Four particles on a line with contact forces, of masses 3, 1, 1 and 3

In the 1D continuum (ħ = 1), four particles with masses 3, 1, 1 and 3 have
H = p₁²/6 + p₂²/2 + p₃²/2 + p₄²/6 + δ(x₁₂) − 2δ(x₁₃) − δ(x₁₄) − 2δ(x₂₃) − 2δ(x₂₄) − 2δ(x₃₄).
E is the bottom of the spectrum at zero total momentum, with no exchange symmetry imposed. Here xᵢⱼ = xᵢ − xⱼ.

Final and intermediate bounds are rounded outwards (lower ones down, upper ones up). Percentage gaps come from the printed bounds.

1. Pairs. If the momentum k is conjugate to a separation x, the lowest level of ak² − gδ(x) is −g²/(4a). A sum of such terms is at least the sum of their minima, and repulsions can be dropped. If each particle splits its kinetic energy equally among its attractive pairs, they get a = 1/4, 5/36, 5/12, 11/36, 2/9, and E ≥ −(4/(1/4) + 1/(5/36) + 4/(5/12) + 4/(11/36) + 4/(2/9))/4 = −1757/110 ≥ −15.973.

2. Local energy. The kinks of ψ = exp(−(1/4)(−3|x₁₂| + 6|x₁₃| + 6|x₁₄| + 4|x₂₃| + 6|x₂₄| + 6|x₃₄|)) cancel every δ. With the particles in a given order, ψ decays along each gap at a rate that sums the coefficients across it. Let Q = Σ (change of rate at a particle)²/(its mass). With rates in units of 1/4, Hψ/ψ = −(1/32)Q. Up to symmetry the orders are
1234: rates 9, 22, 18; Q = 9²/3 + 13² + 4² + 18²/3 = 320
1243: rates 9, 22, 16; Q = 9²/3 + 13² + 6²/3 + 16² = 464
1324: rates 9, 13, 18; Q = 9²/3 + 4² + 5² + 18²/3 = 176
1342: rates 9, 13, 7; Q = 9²/3 + 4² + 6²/3 + 7² = 104
1423: rates 9, 15, 16; Q = 9²/3 + 6²/3 + 1² + 16² = 296
1432: rates 9, 15, 7; Q = 9²/3 + 6²/3 + 8² + 7² = 152
2134: rates 7, 22, 18; Q = 7² + 15²/3 + 4² + 18²/3 = 248
2143: rates 7, 22, 16; Q = 7² + 15²/3 + 6²/3 + 16² = 392
2314: rates 7, 15, 18; Q = 7² + 8² + 3²/3 + 18²/3 = 224
2413: rates 7, 13, 16; Q = 7² + 6²/3 + 3²/3 + 16² = 320
3124: rates 16, 13, 18; Q = 16² + 3²/3 + 5² + 18²/3 = 392
3214: rates 16, 15, 18; Q = 16² + 1² + 3²/3 + 18²/3 = 368
By Barta's inequality the worst order, 1243, gives E ≥ −(1/32)·464 = −14.5.

3. The same ψ as a trial state. An order's weight is its relative multiplicity (1 unless marked) over the product of its rates:
Σ weights = 1/3564 + 1/3168 + 1/2106 + 1/819 + 1/2160 + 1/945 + 1/2772 + 1/2464 + 1/1890 + 1/1456 + 1/3744 + 1/4320 ≤ 0.0062944,
Σ weights·Q = 320/3564 + 464/3168 + 176/2106 + 104/819 + 296/2160 + 152/945 + 248/2772 + 392/2464 + 224/1890 + 320/1456 + 392/3744 + 368/4320 ≥ 1.5214,
so E ≤ −(1/32)·1.5214/0.0062944 ≤ −7.553.

Result: −14.5 ≤ E ≤ −7.553. Relative to the trial state's total binding, 7.553, the gaps are 111% (equal shares) and 92.0% (local energy). Orders equivalent to 1243 hold 5.0% of ψ², and those equivalent to 1342, with the largest weight, hold 19.4%.

The same argument bounds each pair of fragments. Their largest Q (0 for one without attraction) add up to one of these values, each shown for one split:
234 and 1: 10² + 10² = 200
134 and 2: 12²/3 + 12² = 192
124 and 3: 3²/3 + 9² + 12²/3 = 132
123 and 4: 3²/3 + 7² + 10² = 152
34 and 12: 6² + 6²/3 = 48
24 and 13: 6² + 6²/3 + 6²/3 + 6² = 96
23 and 14: 4² + 4² + 6²/3 + 6²/3 = 56
So the break-up threshold is at least −(1/32)·200 = −6.25, and the cluster is bound by at least 1.303.

Second case. Four particles with masses 3, 3, 1 and 1 have
H = p₁²/6 + p₂²/6 + p₃²/2 + p₄²/2 − 2δ(x₁₂) − δ(x₁₃) − 6δ(x₁₄) − δ(x₂₃) − 2δ(x₂₄) − 2δ(x₃₄).

1. Pairs. If each particle splits its kinetic energy equally among its pairs, they get a = 1/9, 2/9, 2/9, 2/9, 2/9, 1/3, and E ≥ −(4/(1/9) + 2/(2/9) + 36/(2/9) + 4/(2/9) + 4/(1/3))/4 = −59.25.

2. Local energy. The kinks of ψ = exp(−(1/4)(12|x₁₂| + 3|x₁₃| + 18|x₁₄| + 3|x₂₃| + 6|x₂₄| + 4|x₃₄|)) cancel every δ. With rates in units of 1/4, Hψ/ψ = −(1/32)Q. Up to symmetry the orders are
1234: rates 33, 30, 28; Q = 33²/3 + 3²/3 + 2² + 28² = 1154
1243: rates 33, 30, 10; Q = 33²/3 + 3²/3 + 20² + 10² = 866
1324: rates 33, 37, 28; Q = 33²/3 + 4² + 9²/3 + 28² = 1190
1342: rates 33, 37, 21; Q = 33²/3 + 4² + 16² + 21²/3 = 782
1423: rates 33, 25, 10; Q = 33²/3 + 8² + 15²/3 + 10² = 602
1432: rates 33, 25, 21; Q = 33²/3 + 8² + 4² + 21²/3 = 590
2134: rates 21, 30, 28; Q = 21²/3 + 9²/3 + 2² + 28² = 962
2143: rates 21, 30, 10; Q = 21²/3 + 9²/3 + 20² + 10² = 674
2314: rates 21, 25, 28; Q = 21²/3 + 4² + 3²/3 + 28² = 950
2413: rates 21, 37, 10; Q = 21²/3 + 16² + 27²/3 + 10² = 746
3124: rates 10, 37, 28; Q = 10² + 27²/3 + 9²/3 + 28² = 1154
3214: rates 10, 25, 28; Q = 10² + 15²/3 + 3²/3 + 28² = 962
By Barta's inequality the worst order, 1324, gives E ≥ −(1/32)·1190 = −595/16 ≥ −37.19.

3. The same ψ as a trial state.
Σ weights = 1/27720 + 1/9900 + 1/34188 + 1/25641 + 1/8250 + 1/17325 + 1/17640 + 1/6300 + 1/14700 + 1/7770 + 1/10360 + 1/7000 ≤ 0.0010358,
Σ weights·Q = 1154/27720 + 866/9900 + 1190/34188 + 782/25641 + 602/8250 + 590/17325 + 962/17640 + 674/6300 + 950/14700 + 746/7770 + 1154/10360 + 962/7000 ≥ 0.87240,
so E ≤ −(1/32)·0.87240/0.0010358 ≤ −26.32.

Result: −37.19 ≤ E ≤ −26.32. Relative to the trial state's total binding, 26.32, the gaps are 125% (equal shares) and 41.3% (local energy). Orders equivalent to 1324 hold 2.8% of ψ², and those equivalent to 2143, with the largest weight, hold 15.3%.

The same argument bounds each pair of fragments. Their largest Q add up to one of these values, each shown for one split:
234 and 1: 7² + 3²/3 + 10² = 152
134 and 2: 21²/3 + 1² + 22² = 632
124 and 3: 30²/3 + 6²/3 + 24² = 888
123 and 4: 15²/3 + 15²/3 = 150
34 and 12: 4² + 4² + 12²/3 + 12²/3 = 128
24 and 13: 6²/3 + 6² + 3²/3 + 3² = 60
23 and 14: 3²/3 + 3² + 18²/3 + 18² = 444
So the break-up threshold is at least −(1/32)·888 = −27.75, which is too low for −26.32 to prove binding.

Third case. Four particles with masses 1, 1, 3 and 3 have
H = p₁²/2 + p₂²/2 + p₃²/6 + p₄²/6 − 2δ(x₁₂) − 2δ(x₁₃) − 3δ(x₁₄) − δ(x₂₃) − 3δ(x₂₄) − 6δ(x₃₄).

1. Pairs. If each particle splits its kinetic energy equally among its pairs, they get a = 1/3, 2/9, 2/9, 2/9, 2/9, 1/9, and E ≥ −(4/(1/3) + 4/(2/9) + 2·9/(2/9) + 1/(2/9) + 36/(1/9))/4 = −879/8 ≥ −109.88.

2. Local energy. The kinks of ψ = exp(−(1/4)(4|x₁₂| + 6|x₁₃| + 9|x₁₄| + 3|x₂₃| + 9|x₂₄| + 36|x₃₄|)) cancel every δ. With rates in units of 1/4, Hψ/ψ = −(1/32)Q. Up to symmetry the orders are
1234: rates 19, 27, 54; Q = 19² + 8² + 27²/3 + 54²/3 = 1640
1243: rates 19, 27, 45; Q = 19² + 8² + 18²/3 + 45²/3 = 1208
1324: rates 19, 52, 54; Q = 19² + 33²/3 + 2² + 54²/3 = 1700
1342: rates 19, 52, 16; Q = 19² + 33²/3 + 36²/3 + 16² = 1412
1423: rates 19, 55, 45; Q = 19² + 36²/3 + 10² + 45²/3 = 1568
1432: rates 19, 55, 16; Q = 19² + 36²/3 + 39²/3 + 16² = 1556
2134: rates 16, 27, 54; Q = 16² + 11² + 27²/3 + 54²/3 = 1592
2143: rates 16, 27, 45; Q = 16² + 11² + 18²/3 + 45²/3 = 1160
2314: rates 16, 55, 54; Q = 16² + 39²/3 + 1² + 54²/3 = 1736
2413: rates 16, 52, 45; Q = 16² + 36²/3 + 7² + 45²/3 = 1412
3124: rates 45, 52, 54; Q = 45²/3 + 7² + 2² + 54²/3 = 1700
3214: rates 45, 55, 54; Q = 45²/3 + 10² + 1² + 54²/3 = 1748
By Barta's inequality the worst order, 3214, gives E ≥ −(1/32)·1748 = −437/8 ≥ −54.63.

3. The same ψ as a trial state.
Σ weights = 1/27702 + 1/23085 + 1/53352 + 1/15808 + 1/47025 + 1/16720 + 1/23328 + 1/19440 + 1/47520 + 1/37440 + 1/126360 + 1/133650 ≤ 0.00039995,
Σ weights·Q = 1640/27702 + 1208/23085 + 1700/53352 + 1412/15808 + 1568/47025 + 1556/16720 + 1592/23328 + 1160/19440 + 1736/47520 + 1412/37440 + 1700/126360 + 1748/133650 ≥ 0.58781,
so E ≤ −(1/32)·0.58781/0.00039995 ≤ −45.92.

Result: −54.63 ≤ E ≤ −45.92. Relative to the trial state's total binding, 45.92, the gaps are 139% (equal shares) and 19.0% (local energy). Orders equivalent to 3214 hold 1.9% of ψ², and those equivalent to 1342, with the largest weight, hold 15.8%.

The same argument bounds each pair of fragments. Their largest Q add up to one of these values, each shown for one split:
234 and 1: 39²/3 + 6² + 45²/3 = 1218
134 and 2: 42²/3 + 3² + 45²/3 = 1272
124 and 3: 13² + 13² = 338
123 and 4: 10² + 3²/3 + 7² = 152
34 and 12: 36²/3 + 36²/3 + 4² + 4² = 896
24 and 13: 9² + 9²/3 + 6² + 6²/3 = 156
23 and 14: 3² + 3²/3 + 9² + 9²/3 = 120
So the break-up threshold is at least −(1/32)·1272 = −39.75, and the cluster is bound by at least 6.17.